From density inequalities to an energy bound: Lu⁹⁺

The lutetium ion Lu⁹⁺ has 62 electrons and a fixed nucleus, with H = Σᵢ(−½∇ᵢ² − 71/rᵢ) + W (continuum, nonrelativistic, atomic units), where W sums 1/rᵢⱼ over 1891 pairs. A state with density ρ has kinetic energy T ≥ K∫ρ^(5/3) with K = 2.235 (Lieb–Thirring, with Frank, Hundertmark, Jex and Nam's constant), and ⟨W⟩ ≥ D(ρ) − C∫ρ^(4/3) with C = 1.68 (Lieb–Oxford), where D is the Hartree energy. Use them to bound Lu⁹⁺'s lowest energy E.

Bounds are rounded outwards (lower ones down, upper ones up). Gaps and percentages come from the printed numbers.

The Hartree–Fock determinant [Kr] 4d¹⁰ 4f¹³ 5s² 5p ³G gives E ≤ −13828. It has T = 13828 against K∫ρ^(5/3) = 10238, and a repulsion 278 below its Hartree energy against the allowance C∫ρ^(4/3) = 608 (ρ spherically averaged). So Lieb–Thirring gives away 3590, or 26% of T, and Lieb–Oxford 330.

Without W, Lieb–Thirring gives E ≥ −1.471 × 71² × 62^(1/3) ≥ −29349, where the exact shells give −71²(2/2 + 8/8 + 18/18 + 32/32 + 2/50) ≥ −20366. To keep W, use D(ρ) ≥ ∫Vρ − D(σ), which drops D(ρ − σ) ≥ 0. Here σ is a sum of Gaussians of charges q and radii a, with the potential V = Σq erf(r/a)/r. Then E ≥ 62μ − D(σ) + ∫min[Kρ^(5/3) − Cρ^(4/3) − (71/r − V + μ)ρ], minimized over ρ at each point. With (q, a) = (1.3, 0.0094), (7.9, 0.045), (22.3, 0.15), (29.9, 0.43) and μ = −8.4, E ≥ −21393. That is still 1027 below the bare shells.

Instead, apply Lieb–Thirring only to a share ε of T, just to tame the concave term, and keep the rest exact. As f(ρ) = εKρ^(5/3) − Cρ^(4/3) ≥ −C²ρ/(4εK), that costs about εT + 62C²/(4εK) = 13828ε + 19.6/ε, which suggests ε ≈ 0.038. The full bound is best at ε = 0.037, which leaves 62 electrons in h = −0.4815∇² − 71/r + V − C²/(0.148K), a shift of about 8.53. Then (q, a) = (1.3, 0.012), (5.4, 0.049), (16.4, 0.14), (29, 0.42), (9.9, 0.9) gives D(σ) ≤ 5245.94 (the unrounded sum of self-energies near 56.2, 237, 766, 799, 43.4 and cross terms near 157, 171, 101, 16.1, 674, 418, 66.9, 1212, 201, 326) and, per electron, the lower bounds 1s² −2218.26, 2s² −369.23, 2p⁶ −352.88, 3s² −93.07, 3p⁶ −85.74, 3d¹⁰ −72.13, 4s² −28.80, 4p⁶ −25.86, 4d¹⁰ −20.59, 5s² −14.88, 5p⁶ −13.97, 4f⁸ −13.94, so E ≥ −9357.90 − 5245.94 ≥ −14604.

A better line under f is a tangent to its convex envelope g, taken at the local value of σ: f(ρ) ≥ g(σ) + g′(σ)(ρ − σ). For ε = 0.053, g = f above ρ = (C/(2εK))³ = 357, where the determinant has about 16 electrons. Now h = −0.4735∇² − 71/r + V + g′(σ), with (q, a) = (0.19, 0.0065), (1.3, 0.015), (5.4, 0.052), (16.1, 0.14), (30.1, 0.42), (8.9, 0.91). The tables give its terms at a few radii (adding V's parts as rounded), and then its filled levels beside the unscreened ones.

r | σ | V | g′(σ)
0.01 | 63800 | 18 + 85 + 116 + 130 + 81 + 11 = 441 | 226
0.03 | 7290 | 6 + 43 + 105 + 128 + 81 + 11 = 374 | 30.8
0.1 | 874 | 2 + 13 + 54 + 111 + 79 + 11 = 270 | −3.37
0.3 | 56.4 | 0.6 + 4.3 + 18.0 + 53.5 + 69.0 + 10.6 = 156.0 | −5.96
1 | 0.886 | 0.2 + 1.3 + 5.4 + 16.1 + 30.1 + 7.8 = 60.9 | −5.96
3 | under 0.001 | 0.06 + 0.43 + 1.80 + 5.37 + 10.03 + 2.97 = 20.66 | −5.96

subshell | electrons | −71²/(1.894n²) | determinant's orbital energy | level ≥
1s | 2 | −2662 | −2173 | −2123.30
2s | 2 | −665 | −363 | −358.20
2p | 6 | −665 | −347 | −344.42
3s | 2 | −296 | −87.7 | −89.42
3p | 6 | −296 | −80.3 | −82.91
3d | 10 | −296 | −66.7 | −70.52
4s | 2 | −166 | −22.3 | −25.88
4p | 6 | −166 | −19.2 | −23.14
4d | 10 | −166 | −13.6 | −18.08
5s | 2 | −106 | −6.84 | −12.28
4f | 14 | −166 | −6.44 | −11.45

With D(σ) ≤ 5281.67 (the unrounded sum of self-energies near 2.22, 44.9, 224, 739, 861, 34.7 and cross terms near 17.0, 22.1, 24.6, 15.4, 2.10, 146, 168, 105, 14.3, 657, 433, 59.5, 1235, 176, 302) and ∫[σg′(σ) − g(σ)] ≤ 209.38, E ≥ −8967.28 − 5281.67 − 209.38 ≥ −14459. Other shares, with σ refitted, give:

ε | constant shift: E ≥ | tangent: E ≥ | gain
0.01 | −15649 | −15648 | 1
0.03 | −14626 | −14560 | 66
0.1 | −15256 | −14564 | 692
0.2 | −17041 | −14953 | 2088

Evaluating each step in the determinant splits the gap (uncertified):

step | constant, ε = 0.037 | tangent, ε = 0.053
Lieb–Oxford | 330 | 330
Lieb–Thirring on εT | 133 | 190
replacing f by a line | 300 | 102
D(ρ − σ) | 2 | 2
the rest (orbital relaxation, mesh and rounding) | 11 | 7

The pointwise, constant and tangent bounds miss the determinant by 55%, 5.6% and 4.6% of its energy. In the last, Lieb–Oxford causes 52% of the gap. The bound −14459 closes 90% of the bare shells' gap. Onsager's smearing, which needs no share of T, gives the best bound, E ≥ −14097. The pointwise, constant and tangent bounds took 1, 3 and 17 seconds, but the constant one started from the σ of Onsager's bound, which took 9.